Seven quantum particles joined as a network of 13 bonds: bounds from springs

Seven distinguishable particles of mass 1 move in the two-dimensional continuum at zero total momentum. They are bonded along 14, 16, 17, 23, 24, 25, 26, 34, 35, 45, 46, 47, 67, and H = Σpᵢ²/2mᵢ + Σ_bonds v(r), with ħ = 1. Bound the ground-state energy E for v = ln r and v = r⁴.

Bounds are rounded outwards (lower ones down, upper ones up), and the constants in their formulas in the safe direction; error margins can move even an exact value by one in its last digit. Percentages come from the printed numbers.

If the kinetic energy is at least Σap², with each p conjugate to its bond, then E is at least the sum of the lowest levels e(a) of ap² + v. The naive split divides each particle's 1/2m equally among its bonds. Any springs kr²/2 on the bonds give a split that wastes nothing: if their ground state has ⟨r²⟩ = D on a bond, then a = kD²/2 and p = Σₗ⟨rₗ·r⟩pₗ/⟨r²⟩ (optimized Hall–Post). In the tables D, a and e are rounded down in turn, and sums count each bond of a row. For k = 1 the normal modes' z = ω² solve (z − 4)³(z − 7)(z² − 7z + 8) = 0, and are 1.44, 4, 4, 4, 5.56, 7, so Σω = ΣD ≈ 12.20.
bonds | naive a | D | a
14, 34, 45, 47 | 1/6 + 1/12 = 1/4 | 0.92711 | 0.42976
16, 23, 25, 67 | 1/6 + 1/8 = 7/24 | 0.96003 | 0.46082
17, 35 | 1/6 + 1/6 = 1/3 | 0.99999 | 0.49999
24, 46 | 1/8 + 1/12 = 5/24 | 0.84754 | 0.35916
26 | 1/8 + 1/8 = 1/4 | 0.95968 | 0.46049

For v = ln r, scaling gives e(a) ≥ 0.526508 + (ln a)/2. The best springs obey k ∝ 1/D, solved by iteration (0.06 s) and rounded.
bond | naive e | e at k = 1 | tuned k | D | a | e
14 (×4) | −0.1667 | 0.10424 | 0.89 | 0.98662 | 0.43317 | 0.10819
16 (×4) | −0.0896 | 0.13913 | 0.85 | 1.03199 | 0.45262 | 0.13015
17 (×2) | −0.0228 | 0.17992 | 0.81 | 1.09108 | 0.48213 | 0.16173
24 (×2) | −0.2578 | 0.01451 | 1 | 0.88120 | 0.38825 | 0.05345
26 | −0.1667 | 0.13877 | 0.87 | 1.01289 | 0.44628 | 0.12310
Summing over bonds gives E ≥ −1.7531 (naive), 1.50111 (k = 1) and 1.50682 (tuned k). Parabolas α + 1.29 kr²/2 that touch v lie above it, so envelope theory gives Σα + Σω ≤ −7.3167 + 11.4324 × √1.29, and E ≤ 5.6681. A Gaussian with variances sD has ⟨H⟩ ≤ 2.8581/s + 6.5 ln s + 0.75674, so E ≤ 1.9161 at s = 0.44. Write it as exp(−ρ²/4s). Any function of this hyperradius ρ sees at most −0.95270∇² + 13 ln ρ − 14.838 in 12 dimensions, the operator that reproduces those terms, so E ≤ 1.8282.
Thus 1.50682 ≤ E ≤ 1.8282. Relative to ⟨T⟩ = 6.5, the three splits fall short by 55%, 5.0% and 4.9%, and the envelope misses by 59%. Tuning the springs closes 2% of the gap left at k = 1.

For v = r⁴, scaling gives e(a) ≥ 2.34482 a^(2/3). The best springs obey k ∝ D, solved by iteration (0.06 s) and rounded.
bond | naive e | e at k = 1 | tuned k | D | a | e
14 (×4) | 0.930 | 1.33534 | 0.94 | 0.95348 | 0.42728 | 1.33020
16 (×4) | 1.031 | 1.39893 | 0.97 | 0.97959 | 0.46540 | 1.40818
17 (×2) | 1.127 | 1.47712 | 1 | 1.01144 | 0.51150 | 1.49970
24 (×2) | 0.824 | 1.18477 | 0.87 | 0.88276 | 0.33898 | 1.13996
26 | 0.930 | 1.39826 | 0.98 | 0.98514 | 0.47554 | 1.42856
Summing over bonds gives E ≥ 12.676 (naive), 17.65912 (k = 1) and 17.66140 (tuned k). Parabolas α + 2.54 kr²/2 that touch v lie below it, so envelope theory gives Σα + Σω ≥ −4.747 + 11.910 × √2.54, and E ≥ 14.234. A Gaussian with variances sD has ⟨H⟩ ≤ 2.9776/s + 96.401 s², so E ≤ 17.936 at s = 0.249. Functions of its hyperradius see at most −0.99254∇² + 0.57382 ρ⁴ in 12 dimensions, so E ≤ 17.852.
Thus 17.66140 ≤ E ≤ 17.852. Relative to the best upper bound, the three splits fall short by 29%, 1.1% and 1.1%, and the envelope misses by 20%. Tuning the springs closes 1% of the gap left at k = 1.